A strict-correlation bound on the ground state of four electrons hopping on 9 sites of a face-centred cubic lattice

A finite lattice model has four spin-polarized electrons, at most one per site. With coordinates in units of 1/√2, the sites are A (3,3,0), B (3,0,1), C (2,1,1), D (3,2,1), E (2,3,1), F (0,0,2), G (2,0,2), H (1,1,2), J (2,2,2). The Coulomb pair energy 36/r is rounded to w = 36, 25, 21, 18, 16, 15, 14, 11 at squared distances r² = 1, 2, 3, 4, 5, 6, 7, 11. An attraction −w to H (−50 on the site itself) gives the rounded site energies v = A −15, B −21, C −36, D −21, E −21, F −36, G −36, H −50, J −36. With n_i counting the particles on site i, the Hamiltonian is Ĥ = T + Σ v_i n_i + W, where W is the total repulsion and T hops with amplitude −t = −5 along the bonds AD, AE, BC, BG, CD, CG, CH, CJ, DE, DJ, EJ, FH, GH, HJ. E₀ is its lowest eigenvalue.

Bounds are rounded outwards (lower ones down, upper ones up). Gaps come from the printed numbers.

The pair energies are
   B  C  D  E  F  G  H  J
A 16 21 36 36 11 14 15 21
B    36 25 16 16 36 21 21
C       36 25 21 36 36 36
D          36 14 21 21 36
E             14 16 21 36
F                25 36 18
G                   36 25
H                      36

Upper bounds. Without hopping, the best configuration (list of occupied sites) is AFGJ, with repulsion 11 + 14 + 21 + 25 + 18 + 25 = 114 and site energy −123, so E₀ ≤ −9. A trial vector from diagonalizing 126 states gives E₀ ≤ −27.29, with ⟨n⟩ = A 0.74, B 0.43, C 0.15, D 0.11, E 0.19, F 0.96, G 0.47, H 0.35, J 0.59 (rounding makes them total 3.99). Gaps are relative to the 18.29 that hopping gains.

Lower bounds. For any potential u, Ĥ = (T + Σ (v_i + u_i) n_i) + (W − Σ u_i n_i). The first part describes free fermions, and is at least the sum of its lowest filled levels, which are rounded down here. The second is classical, and is at least its minimum over the 126 configurations.
1. Take u = 0. The filled levels sum to −57.36 − 42.03 − 38.73 − 33.97 = −172.09. The classical minimum is 103, at ABFJ. So E₀ ≥ −69.09 (gap 229%).
2. Take u = −v, which leaves bare hopping. The filled levels sum to −17.77 − 10.33 − 4.13 − 0.74 = −32.97. The classical minimum is 114 − 123 = −9, at AFGJ. So E₀ ≥ −41.97 (gap 80%).
3. Take the mean field of the trial occupations, Σ_{j≠i} w_ij ⟨n_j⟩, rounded and shifted: u = (0, 19, 55, 46, 35, 1, 32, 49, 26). The filled levels sum to −35.79 − 17.90 − 15.16 − 9.54 = −78.39. The classical minimum is 151 − 162 = −11, at DEGH. So E₀ ≥ −89.39 (gap 340%).
4. Maximize over u, which is Kohn–Sham theory with the strictly correlated functional, and round: u = (0, 7.5, 34, 19.5, 10.5, 5, 20, 33.5, 21.5). The filled levels sum to −33.37 − 27.45 − 22.29 − 16.79 = −99.90. The classical minimum is 130 − 62.5 = 67.5, at ABHJ (tied with ACFH, ACFJ, AFGJ, BDFH, BEFH, CEFG and DEGH). So E₀ ≥ −32.40 (gap 28%).

Before u is rounded, mixtures of the free ground states and of the classical minima share one density, A 0.58, B 0.39, C 0.14, D 0.14, E 0.29, F 0.97, G 0.52, H 0.46, J 0.52 (uncertified; rounding makes them total 4.01). The determinant of the filled levels is itself a trial state, with energy at most −25.3. The gap of 5.11 has two sources: the trial vector lies 1.30 above step 4's sum of levels and 3.81 above its classical minimum. Eight of the vector's likeliest configurations are
configuration | repulsion W | Σu | W − Σu above its minimum | probability
AFGJ | 11 + 14 + 21 + 25 + 18 + 25 = 114 | 46.5 | 0 | 0.241
ABFJ | 16 + 11 + 21 + 16 + 21 + 18 = 103 | 34 | 1.5 | 0.143
ABFH | 16 + 11 + 15 + 16 + 21 + 36 = 115 | 46 | 1.5 | 0.101
AFGH | 11 + 14 + 15 + 25 + 36 + 36 = 137 | 58.5 | 11 | 0.058
BEFH | 16 + 16 + 21 + 14 + 21 + 36 = 124 | 56.5 | 0 | 0.053
ACFJ | 21 + 11 + 21 + 21 + 36 + 18 = 128 | 60.5 | 0 | 0.046
EFGJ | 14 + 16 + 36 + 25 + 18 + 25 = 134 | 57 | 9.5 | 0.034
BEFJ | 16 + 16 + 21 + 14 + 36 + 18 = 121 | 44.5 | 9 | 0.027

Changing the hopping, with u optimized anew and each gap relative to that hopping's gain:
t | E₀ ≥, with u = 0 | E₀ ≥, best u | E₀ ≤ | gap
1 | −56.8 | −11.49 | −9.98 | 154%
2 | −59.1 | −16.02 | −12.92 | 79%
5 | −69.1 | −32.40 | −27.29 | 28%
8 | −82.8 | −50.34 | −44.55 | 16%
20 | −155.1 | −126.42 | −119.77 | 6.0%
80 | −547.7 | −519.53 | −511.94 | 1.5%